Critical couplings of the finite-range well r⁶, from Birman–Schwinger traces

In the continuum in three dimensions, H = −∇² − g v(r) (ħ = 1, mass ½), with v(r) = r⁶ for r < 1 and v = 0 beyond. Bound states with ℓ = 3 appear at couplings g₁ < g₂ < …. Bound the first two from the sums Tₙ = Σⱼ gⱼ⁻ⁿ, then repeat for ℓ = 4 and for ℓ = 5.

Bounds are rounded outwards (lower ones down, upper ones up). Percentages come from the printed numbers.

At zero energy the radial function is r³f, with f″ + 8f′/r = −g v f and f(0) = 1. It joins 1/r⁴ at r = 1 when the Jost function D(g) = f(1) + f′(1)/7 vanishes. In f = Σ(−g)ⁿfₙ, with f₀ = 1, the step from v fₙ to fₙ₊₁ turns r^p into r^(p+2)/((p + 2)(p + 9)). With D = Σ(−g)ⁿdₙ, so that dₙ₊₁ = ∫₀¹ r v fₙ dr/7:

v f₀ = r⁶
f₁ = r⁸/120
d₁ = 1/56 ≈ 0.01785714
v f₁ = r¹⁴/120
f₂ = r¹⁶/44160
d₂ = 1/13440 ≈ 0.00007440476
v f₂ = r²²/44160
f₃ = r²⁴/32855040
d₃ = 1/7418880 ≈ 1.347912×10⁻⁷
d₄ = 1/7359528960, d₅ = 1/11480865177600

Decimals are shown rounded, and later steps use unrounded values. D is the determinant Π(1 − g/gⱼ) of a positive kernel, so T₁ = d₁, T₂ = d₁T₁ − 2d₂, and so on by Newton's identities:

T₂ = 1/3136 − 1/6720 = 1/5880 ≈ 0.0001700680
T₃ = 1/329280 − 1/752640 + 1/2472960 = 1/473340 ≈ 2.112646×10⁻⁶
T₄ = 1/26507040 − 1/79027200 + 1/415457280 − 1/1839882240 = 83/3081443400 ≈ 2.693543×10⁻⁸
T₅ ≈ 3.447316×10⁻¹⁰

Positivity means Tₙ^(−1/n) < g₁ < Tₙ₋₁/Tₙ. By Bonferroni's inequalities, the first zero of D cut off at order n is a lower bound for odd n and an upper one for even n. A validated node count gives 78.07591 < g₁ < 78.07592, and brackets give each printed bound's relative error, from the middle of that interval.

n | Tₙ^(−1/n) | Tₙ₋₁/Tₙ | zero at order n
1 | 56.0 (28%) | none | 56.0 (28%)
2 | 76.6 (1.9%) | 105.0 (34%) | 89.1 (14%)
3 | 77.93 (0.19%) | 80.5 (3.1%) | 77.52 (0.71%)
4 | 78.058 (0.023%) | 78.44 (0.47%) | 78.105 (0.037%)
5 | 78.0735 (0.0031%) | 78.135 (0.076%) | 78.0749 (0.0013%)

Four traces also define a 2×2 Ritz problem, (T₁ − gT₂)(T₃ − gT₄) = (T₂ − gT₃)², or g² − 1035g + 74865 = 0. Its roots G₁ ≈ 78.249 and G₂ ≈ 956.75 give g₁ ≤ 78.25, 2.1 times closer than T₃/T₄, and g₂ ≤ 957. Taking G₂⁻⁴ ≈ 1.19×10⁻¹² out of T₄ raises that trace's bound from 78.05828 to g₁ ≥ 78.05915, which removes 4.9% of its error. Taking G₁⁻² ≈ 0.00016332 out of T₂ gives g₂ ≥ 384, which is 15% below the node count's g₂ ≈ 453.36.

For ℓ = 4, the divisor is (p + 2)(p + 11) and D = f(1) + f′(1)/9:
v f₀ = r⁶
f₁ = r⁸/136
d₁ = 1/72 ≈ 0.01388889
v f₁ = r¹⁴/136
f₂ = r¹⁶/54400
d₂ = 1/19584 ≈ 0.00005106209
v f₂ = r²²/54400
f₃ = r²⁴/43084800
d₃ = 1/11750400 ≈ 8.510349×10⁻⁸
d₄ = 1/12408422400
T₂ = 1/5184 − 1/9792 = 1/11016 ≈ 0.00009077705
T₃ = 1/793152 − 1/1410048 + 1/3916800 = 1/1239300 ≈ 8.069071×10⁻⁷
T₄ = 1/89229600 − 1/215737344 + 1/846028800 − 1/3102105600 = 31/4171483800 ≈ 7.431408×10⁻⁹
Then g² − 1275g + 126225 = 0, so 107.706 ≤ g₁ ≤ 108.18 and, from T₂, 433 ≤ g₂ ≤ 1167.

For ℓ = 5, the divisor is (p + 2)(p + 13) and D = f(1) + f′(1)/11:
v f₀ = r⁶
f₁ = r⁸/152
d₁ = 1/88 ≈ 0.01136364
v f₁ = r¹⁴/152
f₂ = r¹⁶/65664
d₂ = 1/26752 ≈ 0.00003738038
v f₂ = r²²/65664
f₃ = r²⁴/55157760
d₃ = 1/17335296 ≈ 5.768578×10⁻⁸
d₄ = 1/19415531520
T₂ = 1/7744 − 1/13376 = 1/18392 ≈ 0.00005437147
T₃ = 1/1618496 − 1/2354176 + 1/5778432 = 1/2731212 ≈ 3.661378×10⁻⁷
T₄ = 1/240346656 − 1/492022784 + 1/1525506048 − 1/4853882880 = 103/39957631560 ≈ 2.577730×10⁻⁹
Then g² − 1539g + 197505 = 0, so 140.34 ≤ g₁ ≤ 141.31 and, from T₂, 482 ≤ g₂ ≤ 1398.

In these two cases node counts give g₁ ≈ 107.754 and 140.46, and g₂ ≈ 522.46 and 594.52, so g₂/g₁ goes from 5.81 to 4.85 and 4.23. Bargmann's 1/T₁ now falls short of g₁ by 33% and 37%, and T₂^(−1/2) by 2.6% and 3.4%. Since 141.31 < 384, the first ℓ = 5 level binds before the second ℓ = 3 level.